The least kinetic energy at given moments

(a) A state of a particle on the line has ⟨t⟩ = 48/73, ⟨t²⟩ = 281/511, ⟨t³⟩ = 216/511 and ⟨t⁴⟩ = 593/1533, where t = tanh x. Bound the least possible value T of ‖∇ψ‖² for such a state, with ‖ψ‖ = 1.
(b) As in (a), with ⟨t⟩ = 12/23, ⟨t²⟩ = 25/69, ⟨t³⟩ = 28/115 and ⟨t⁴⟩ = 739/3795.
(c) As in (a), with ⟨t⟩ = 24/55, ⟨t²⟩ = 159/605, ⟨t³⟩ = 96/605 and ⟨t⁴⟩ = 893/7865.

Bounds are rounded outwards (lower ones down, upper ones up). Gaps and percentages come from the rounded numbers as printed.

(a) Every real W(x) gives T ≥ ⟨W′ − W²⟩. For W = ΣaᵢWᵢ that is a·b − a·Ma, with bᵢ = ⟨Wᵢ′⟩ and Mᵢⱼ = ⟨WᵢWⱼ⟩, and it is largest at Ma = b/2.

Take W₁ = 1:
  b₁ = 0
  M₁₁ = 1
That gains nothing.

Add W₂ = t:
  b₂ = ⟨−t² + 1⟩ = −281/511 + 1 = 230/511
  M₁₂ = ⟨t⟩ = 48/73
  M₂₂ = ⟨t²⟩ = 281/511
The best field is W = 1679t/877 − 1104/877, so T ≥ ((1679/877)·(230/511))/2 = 2645/6139 > 0.430.

Add W₃ = t²:
  b₃ = ⟨−2t³ + 2t⟩ = −432/511 + 96/73 = 240/511
  M₁₃ = ⟨t²⟩ = 281/511
  M₂₃ = ⟨t³⟩ = 216/511
  M₃₃ = ⟨t⁴⟩ = 593/1533
The best field is W = 11088t²/4955 + 3721t/4955 − 8544/4955, so T ≥ ((3721/4955)·(230/511) + (11088/4955)·(240/511))/2 > 0.694.

The given moments are those of ψ = (1 + 3t + t²)φ with φ = sech x, as follows from (n + 2)⟨tⁿ⁺¹⟩ = n⟨tⁿ⁻¹⟩ under φ². In those averages
  norm = ⟨t⁴ + 6t³ + 11t² + 6t + 1⟩ = 1/5 + 11/3 + 1 = 73/15
  kinetic = ⟨9t⁶ + 36t⁵ + 30t⁴ − 30t³ − 35t² + 6t + 9⟩ = 9/7 + 6 − 35/3 + 9 = 97/21
so T ≤ (97/21)/(73/15) = 485/511 < 0.950.

So 0.694 ≤ T ≤ 0.950, a gap of 27% of the upper bound. The successive lower bounds 0.430 and 0.694 reach 45% and 73% of it.

(b) Take W₁ = 1:
  b₁ = 0
  M₁₁ = 1
That gains nothing.

Add W₂ = t:
  b₂ = ⟨−t² + 1⟩ = −25/69 + 1 = 44/69
  M₁₂ = ⟨t⟩ = 12/23
  M₂₂ = ⟨t²⟩ = 25/69
The best field is W = 46t/13 − 24/13, so T ≥ ((46/13)·(44/69))/2 = 44/39 > 1.12.

Add W₃ = t²:
  b₃ = ⟨−2t³ + 2t⟩ = −56/115 + 24/23 = 64/115
  M₁₃ = ⟨t²⟩ = 25/69
  M₂₃ = ⟨t³⟩ = 28/115
  M₃₃ = ⟨t⁴⟩ = 739/3795
The best field is W = 720t²/257 + 5218t/2827 − 5592/2827, so T ≥ ((5218/2827)·(44/69) + (720/257)·(64/115))/2 = 24260/17733 > 1.36.

The given moments are those of ψ = (1 + 3t + t²)φ with φ = sech²x, as follows from (n + 4)⟨tⁿ⁺¹⟩ = n⟨tⁿ⁻¹⟩ under φ². In those averages
  norm = ⟨t⁴ + 6t³ + 11t² + 6t + 1⟩ = 3/35 + 11/5 + 1 = 23/7
  kinetic = ⟨16t⁶ + 72t⁵ + 81t⁴ − 24t³ − 54t² + 9⟩ = 16/21 + 243/35 − 54/5 + 9 = 124/21
so T ≤ (124/21)/(23/7) = 124/69 < 1.80.

So 1.36 ≤ T ≤ 1.80, a gap of 24% of the upper bound. The successive lower bounds 1.12 and 1.36 reach 62% and 76% of it.

(c) Take W₁ = 1:
  b₁ = 0
  M₁₁ = 1
That gains nothing.

Add W₂ = t:
  b₂ = ⟨−t² + 1⟩ = −159/605 + 1 = 446/605
  M₁₂ = ⟨t⟩ = 24/55
  M₂₂ = ⟨t²⟩ = 159/605
The best field is W = 1115t/219 − 1784/803, so T ≥ ((1115/219)·(446/605))/2 = 49729/26499 > 1.87.

Add W₃ = t²:
  b₃ = ⟨−2t³ + 2t⟩ = −192/605 + 48/55 = 336/605
  M₁₃ = ⟨t²⟩ = 159/605
  M₂₃ = ⟨t³⟩ = 96/605
  M₃₃ = ⟨t⁴⟩ = 893/7865
The best field is W = 932360t²/308003 + 3004585t/924009 − 682064/308003, so T ≥ ((3004585/924009)·(446/605) + (932360/308003)·(336/605))/2 > 2.03.

The given moments are those of ψ = (1 + 3t + t²)φ with φ = sech³x, as follows from (n + 6)⟨tⁿ⁺¹⟩ = n⟨tⁿ⁻¹⟩ under φ². In those averages
  norm = ⟨t⁴ + 6t³ + 11t² + 6t + 1⟩ = 1/21 + 11/7 + 1 = 55/21
  kinetic = ⟨25t⁶ + 120t⁵ + 154t⁴ − 6t³ − 71t² − 6t + 9⟩ = 125/231 + 22/3 − 71/7 + 9 = 1555/231
so T ≤ (1555/231)/(55/21) = 311/121 < 2.58.

So 2.03 ≤ T ≤ 2.58, a gap of 21% of the upper bound. The successive lower bounds 1.87 and 2.03 reach 72% and 79% of it.